Ten bosons on Haldane's sphere at 2l = 18 with Coulomb repulsion

N = 10 bosons share the 19 orbitals of one Landau level on a sphere, a finite shell with l = 9. That is the value 2l = 2 N − 2 of Laughlin's ν = 1/2 state. With n_m the number of pairs of angular momentum 2l − m (m even), and Haldane's pseudopotentials V_m as coefficients,
H = 0.9318 n₀ + 0.3592 n₂ + 0.2697 n₄ + 0.2295 n₆ + 0.2065 n₈ + 0.192 n₁₀ + 0.1824 n₁₂ + 0.1763 n₁₄ + 0.1727 n₁₆ + 0.1712 n₁₈.
These are the rounded values for 1/r (in units of e²/εℓ) in the n = 0 Landau level, with r the chord in magnetic lengths ℓ and radius √9. There is no neutralizing background. Bound the ground-state energy E.

Bounds are rounded outwards (lower ones down, upper ones up), and the certificate's constant down. Gaps come from the printed numbers, and the shares of the excess are rounded to sum to 100%.

The 10 numbers n_m ≥ 0 sum to 45. Spread evenly over the pair states they give 17.167, the mean energy of all 1.3×10⁷ states. The occupations 1000300000040000020 of the L_z orbitals give E ≤ 14.213. An unrestricted condensate (0.2 s) gives E ≤ 15.176. The best vector in 246,448 occupation states (16 s) gives E ≤ 11.536. Gaps to the best upper bound are given as shares of the 5.631 gained below that mean.

Minimizing ⟨H⟩ over mean n_m, under conditions that every state obeys, bounds E from below. The rank-k density multipole has the square G_k = 10 + 2 Σ R_k(m) n_m ≥ 0, where the 6j symbol in R_k(m) = 19(−1)^m{9 9 18−m; 9 9 k} makes it a polynomial in x = (18 − m)(19 − m)/180 − 1: R₁ = x, R₂ = (180 x² + x − 60)/119.
With G₁ alone, the minimum 10.461 has n₄ = 10/3 and n₆ = 125/3, where R₁ ≈ 0.167, −0.133 and G₁ = 0. Dually, with rounded multipliers, every V_m ≥ 0.2473 + 0.1340 R₁, and Σ R_k n_m ≥ −5, so E ≥ 45·0.2473 − 5·0.1340 ≥ 10.458.
With G₁ and G₂ alone, the minimum 11.087 has n₂ ≈ 0.107, n₄ ≈ 34.15 and n₁₈ ≈ 10.75, where R₂ ≈ −0.105, −0.461, 1.000 and G₁ = G₂ = 0. Dually, again with rounded multipliers, every V_m ≥ 0.2749 + 0.1805 R₁ + 0.0767 R₂, so E ≥ 45·0.2749 − 5·0.2572 ≥ 11.084.
With G₁, …, G₃ alone, the minimum 11.446 has n₂ ≈ 9.26, n₄ ≈ 17.39, n₁₀ ≈ 8.63 and n₁₂ = 447/46, where R₃ ≈ −0.440, −0.257, 0.371, 0.035 and G₁ = G₂ = G₃ = 0.
With G₁, …, G₄ alone, the minimum 11.450 has n₂ ≈ 9.44, n₄ ≈ 16.93, n₁₀ ≈ 10.93, n₁₂ ≈ 6.90 and n₁₈ ≈ 0.793, where R₄ ≈ −0.357, 0.259, −0.410, −0.336, 1.000 and G₁ = G₂ = G₃ = G₄ = 0.
Each row gives the bound, and the multipole that its minimum violates most, both from unrounded n_m.
conditions | E ≥ | gap | worst multipole | time
G_k, k ≤ 1 | 10.461 | 19% | G₂ = −33 | <1 ms
G_k, k ≤ 2 | 11.087 | 8.0% | G₇ = −34 | <1 ms
G_k, k ≤ 3 | 11.446 | 1.6% | G₄ = −1.2 | <1 ms
G_k, k ≤ 4 | 11.450 | 1.5% | G₇ = −2.0 | 1 ms
G_k, k ≤ 5 | 11.450 | 1.5% | G₇ = −2.0 | <1 ms
G_k, k ≤ 6 | 11.450 | 1.5% | G₇ = −2.0 | 1 ms
G_k, k ≤ 8 | 11.451 | 1.5% | all ≥ 0 | 1 ms
Onsager's choice, subtracting the potential's own multipole expansion, gives 10.185 (gap 24%).

A rounded certificate for the full linear program subtracts
0.0955 G₁ + 0.0504 G₂ + 0.0195 G₃ + 0.0042 G₄ + 0.0002 G₇
from H, leaving the constant −1.69800 and pair energies ≥ 0.29213. So E ≥ 45·0.29213 − 1.69800 ≥ 11.447. The best trial state's excess of 0.089 over that sits, by unrounded values, in G₃ (40%), G₄ (26%), G₂ (20%), n₆ (7%) and G₇ (4%), with the other 3% in smaller terms. The unrounded certificate, which isn't printed, proves the stronger 11.451.

In all, 11.451 ≤ E ≤ 11.536, with the lower bound from the unrounded certificate.

The mean n_m at each optimum, and the structure factor from all the unrounded n_m (uncertified):
m | x | spread evenly | linear program | best trial
0 | 0.90 | 8.76 | 0 | 0.001
2 | 0.51 | 7.82 | 9.45 | 12.48
4 | 0.17 | 6.87 | 16.90 | 7.42
6 | −0.13 | 5.92 | 0 | 6.74
8 | −0.39 | 4.97 | 0 | 5.84
10 | −0.60 | 4.03 | 11.48 | 4.76
12 | −0.77 | 3.08 | 5.38 | 3.61
14 | −0.89 | 2.13 | 1.26 | 2.49
16 | −0.97 | 1.18 | 0.53 | 1.38
18 | −1.00 | 0.24 | 0 | 0.28
G_k/10 for k = 1, …, 12, linear program: 0, 0, 0, 0, 2.77, 1.44, 0, 1.50, 2.04, 1.87, 2.31, 1.98.
Best trial: 0.00, 0.03, 0.18, 0.53, 1.06, 1.51, 1.72, 1.73, 1.65, 1.57, 1.52, 1.50.

Adding ⟨H⟩ ≤ 11.536 and extremizing each quantity proves that every ground state has ⟨n₀⟩ ≤ 0.23, 8.41 ≤ ⟨n₂⟩ ≤ 13.69, ⟨G₈⟩ ≤ 39.75 and G₁ ≤ 0.890. As L(L + 1) = 90 G₁, its angular momentum is L ≤ 8, out of a possible 90.